A strict-correlation bound on the ground state of four electrons hopping on 8 sites of a square lattice

A finite lattice model has four spin-polarized electrons, at most one per site. The sites are A (0,0), B (1,0), C (0,1), D (1,1), E (2,1), F (0,2), G (1,2), H (2,2):

  A B
  C D E
  F G H

The Coulomb pair energy 100/r is rounded to w = 100, 71, 50, 45, 35 at squared distances r² = 1, 2, 4, 5, 8. A trap 10r² around D gives the rounded site energies v = A 20, B 10, C 10, D 0, E 10, F 20, G 10, H 20. With n_i counting the particles on site i, the Hamiltonian is Ĥ = T + Σ v_i n_i + W, where W is the total repulsion and T hops with amplitude −t = −10 along the bonds AB, AC, BD, CD, CF, DE, DG, EH, FG, GH. E₀ is its lowest eigenvalue.

Bounds are rounded outwards (lower ones down, upper ones up). Gaps come from the printed numbers.

The pair energies are
    B   C   D   E   F   G   H
A 100 100  71  45  50  45  35
B      71 100  71  45  50  45
C         100  50 100  71  45
D             100  71 100  71
E                  45  71 100
F                     100  50
G                         100

Upper bounds. Without hopping, a best configuration (list of occupied sites) is ABFH, with repulsion 100 + 50 + 35 + 45 + 45 + 50 = 325 and site energy 70, so E₀ ≤ 395. A trial vector from diagonalizing 70 states gives E₀ ≤ 374.02, with ⟨n⟩ = A 0.91, B 0.41, C 0.07, D 0.28, E 0.41, F 0.93, G 0.07, H 0.91 (rounding makes them total 3.99). Gaps are relative to the 20.98 that hopping gains.

Lower bounds. For any potential u, Ĥ = (T + Σ (v_i + u_i) n_i) + (W − Σ u_i n_i). The first part describes free fermions, and is at least the sum of its lowest filled levels, which are rounded down here. The second is classical, and is at least its minimum over the 70 configurations.
1. Take u = 0. The filled levels sum to −19.00 + 0.00 + 3.55 + 10.00 = −5.45. The classical minimum is 325, at ABFH (tied with AEFH). So E₀ ≥ 319.55 (gap 260%).
2. Take u = −v, which leaves bare hopping. The filled levels sum to −26.77 − 14.15 − 9.16 + 0.00 = −50.08. The classical minimum is 325 + 70 = 395, at ABFH (tied with AEFH). So E₀ ≥ 344.92 (gap 139%).
3. Take the mean field of the trial occupations, Σ_{j≠i} w_ij ⟨n_j⟩, rounded and shifted: u = (6, 77, 146, 129, 77, 0, 146, 6). The filled levels sum to 18.31 + 23.66 + 23.78 + 84.15 = 149.90. The classical minimum is 384 − 446 = −62, at BCEG. So E₀ ≥ 87.90 (gap 1364%).
4. Maximize over u, which is Kohn–Sham theory with the strictly correlated functional, and round: u = (7.5, 22, 26, 45, 22, 0, 26, 7.5). The filled levels sum to 6.01 + 16.15 + 17.79 + 33.07 = 73.02. The classical minimum is 325 − 37 = 288, at ABFH (tied with ADFH, AEFH and BCEG). So E₀ ≥ 361.02 (gap 62%).

Before u is rounded, mixtures of the free ground states and of the classical minima share one density, A 0.77, B 0.42, C 0.23, D 0.40, E 0.42, F 0.77, G 0.23, H 0.77 (uncertified; rounding makes them total 4.01). The determinant of the filled levels is itself a trial state, with energy at most 387.8. The gap of 13.00 has two sources: the trial vector lies 6.65 above step 4's sum of levels and 6.35 above its classical minimum. Eight of the vector's likeliest configurations are
configuration | repulsion W | Σu | W − Σu above its minimum | probability
ABFH | 100 + 50 + 35 + 45 + 45 + 50 = 325 | 37 | 0 | 0.266
AEFH | 45 + 50 + 35 + 45 + 100 + 50 = 325 | 37 | 0 | 0.266
ADFH | 71 + 50 + 35 + 71 + 71 + 50 = 348 | 60 | 0 | 0.231
ABEF | 100 + 45 + 50 + 71 + 45 + 45 = 356 | 51.5 | 16.5 | 0.035
BEFH | 71 + 45 + 45 + 45 + 100 + 50 = 356 | 51.5 | 16.5 | 0.035
AEFG | 45 + 50 + 45 + 45 + 71 + 100 = 356 | 55.5 | 12.5 | 0.017
BCFH | 71 + 45 + 45 + 100 + 45 + 50 = 356 | 55.5 | 12.5 | 0.017
ABGH | 100 + 45 + 35 + 50 + 45 + 100 = 375 | 63 | 24 | 0.014

Changing the hopping, with u optimized anew and each gap relative to that hopping's gain:
t | E₀ ≥, with u = 0 | E₀ ≥, best u | E₀ ≤ | gap
2 | 352.2 | 392.53 | 393.81 | 108%
5 | 341.8 | 382.73 | 388.43 | 87%
10 | 319.5 | 361.02 | 374.02 | 62%
20 | 271.2 | 313.32 | 335.65 | 38%
50 | 122.2 | 164.68 | 197.58 | 17%
200 | −628.1 | −585.41 | −544.87 | 4.3%